A ground-state bootstrap for a spin-½ chain with XZ, ZX and X terms

Each site n ∈ ℤ has a spin ½, with Pauli matrices Xₙ, Yₙ, Zₙ, and

H = Σₙ [XₙZₙ₊₁ + ZₙXₙ₊₁ − 2 Xₙ].

Without a trial state, bound ⟨Xₙ⟩ and the energy per site, e, in every translation-invariant ground state.

Bounds are rounded outwards (lower ones down, upper ones up). Widths and percentages come from the printed bounds.

A ground state is stationary and no local operator A can lower its energy, so ⟨[H, A]⟩ = 0 and ⟨A†[H, A]⟩ ≥ 0. Here

[H, Xₙ] = 2i(Xₙ₋₁Yₙ + YₙXₙ₊₁),
[H, Yₙ] = 2i(−2Zₙ − Xₙ₋₁Xₙ + Zₙ₋₁Zₙ − XₙXₙ₊₁ + ZₙZₙ₊₁),
[H, Zₙ] = 2i(2Yₙ − Zₙ₋₁Yₙ − YₙZₙ₊₁).

A semidefinite program over locally translation-invariant density matrices on three spins gives only ⟨Xₙ⟩ ≥ −1. Each line adds one equation, or the real part of one inequality, rescaled and with its strings translated to the origin. It was picked for its gain and brevity, from up to 12 violated ones tried at that step. Its value at the previous optimum and the program's new bound follow. Any last steps that gained almost nothing are left out.
- A = Y₁Y₂ + 2iZ₁Y₂ − 2Z₁Z₂: ⟨26X₁ + 10Z₁ − 12X₁X₂ − 7X₁Z₂ − 11Z₁X₂ − 2X₁Z₃ − 2Z₁X₃ + 2X₁X₂Z₃ + 2X₁Z₂X₃ + 4Z₁X₂X₃⟩ ≥ 12 (was −38.00), and now ⟨Xₙ⟩ ≥ −0.361.
- A = X₁ − iY₁X₂ + Z₁X₂: ⟨5X₁ + 2Z₁ − 2X₁Z₂ − 8Z₁X₂ − 2X₁X₃ + X₁X₂X₃ + 2X₁Z₂X₃ + Y₁Y₂X₃ + Z₁Z₂X₃⟩ ≥ 6 (was 4.47), and now ⟨Xₙ⟩ ≥ −0.087.
- A = Y₁X₂: ⟨X₁ + 2Z₁X₂ + X₁X₂X₃ − Y₁Y₂X₃ − Z₁Z₂X₃⟩ = 0 (was −1.28), and now ⟨Xₙ⟩ ≥ 0.358.
- A = X₁ − 2iY₁X₂ + 2Z₁X₂: ⟨18X₁ + 8Z₁ − 5X₁Z₂ − 25Z₁X₂ − 4X₁X₃ + 2X₁X₂X₃ + 8X₁Z₂X₃ + 2Y₁Y₂X₃ + 2Z₁Z₂X₃⟩ ≥ 20 (was 19.12), and now ⟨Xₙ⟩ ≥ 0.449.

Starting afresh from ⟨Xₙ⟩ ≤ 1:
- A = X₁Y₂: ⟨X₁ + 2X₁Z₂ + X₁X₂X₃ − X₁Y₂Y₃ − X₁Z₂Z₃⟩ = 0 (was 2.00), and now ⟨Xₙ⟩ ≤ 0.834.

Starting afresh from e ≤ 2.687:
- A = 2Y₁Y₂ + Z₁X₂ + 2iZ₁Y₂: ⟨19X₁ + 8Z₁ − 8X₁X₂ − 10X₁Z₂ − 11Z₁X₂ − 2X₁X₃ − 2Z₁Z₃ + 4X₁X₂Z₃ + 4X₁Z₂X₃ + 2Z₁X₂Z₃⟩ ≥ 8 (was −42.49), and now e ≤ 0.051.
- A = Y₂ + 2X₁Y₂ + iX₁Z₂: ⟨4X₁ + 4X₁X₂ − 8X₁Z₂ − 3Z₁X₂ + X₁Z₃ − 2X₁X₂Z₃⟩ ≥ 4 (was −1.69), and now e ≤ −0.162.
- A = Y₁Y₂ + iZ₁Y₂ − Z₁Z₂: ⟨20X₁ + 6Z₁ − 8X₁X₂ − 5X₁Z₂ − 7Z₁X₂ − 2X₁Z₃ − 2Z₁X₃ + 2X₁X₂Z₃ + 2X₁Z₂X₃ + 2Z₁X₂X₃⟩ ≥ 8 (was 2.83), and now e ≤ −0.590.

The state may be averaged over complex conjugation and over the Pauli strings that commute with H, which settles many equations. With the remaining ones that fit the window (for single strings A within it), and the inequalities of all A on k adjacent spins, the bounds are as follows. Widths are those of e, relative to the estimate |e| ≈ 2.6746 from the trial state below.

spins | k | equations | ⟨Xₙ⟩ | e | width / |e| | time
3 | 2 | 7 | 0.776 to 0.834 | −2.679 to −2.589 | 3.4% | 0.07 s
4 | 3 | 22 | 0.8215 to 0.82488 | −2.6763 to −2.6742 | 0.079% | 0.7 s
5 | 3 | 94 | 0.82416 to 0.82488 | −2.67466 to −2.67433 | 0.012% | 2 s
6 | 3 | 376 | 0.82417 to 0.82436 | −2.67466 to −2.67455 | 0.0041% | 39 s

A matrix-product state of bond dimension 8 has ⟨Xₙ⟩ = 0.8243 and proves e ≤ −2.6746. On five spins:

conditions | ⟨Xₙ⟩
equations only | −0.825 to 0.82488
equations, k = 1 | −0.014 to 0.82488
equations, k = 2 | 0.810 to 0.82488
equations, k = 3 | 0.82416 to 0.82488
e ≤ −2.6746 only | 0.8202 to 0.8279
equations, k = 3, e ≤ −2.6746 | 0.82416 to 0.82434

The interval from commutators, of width 0.00072, is 11 times narrower than the one from the trial energy, of width 0.0077. Without a trial state, the best bounds are 0.82417 ≤ ⟨Xₙ⟩ ≤ 0.82436 and −2.67466 ≤ e ≤ −2.67455. They come from the first table's row for six spins. The programs' certificates are not printed.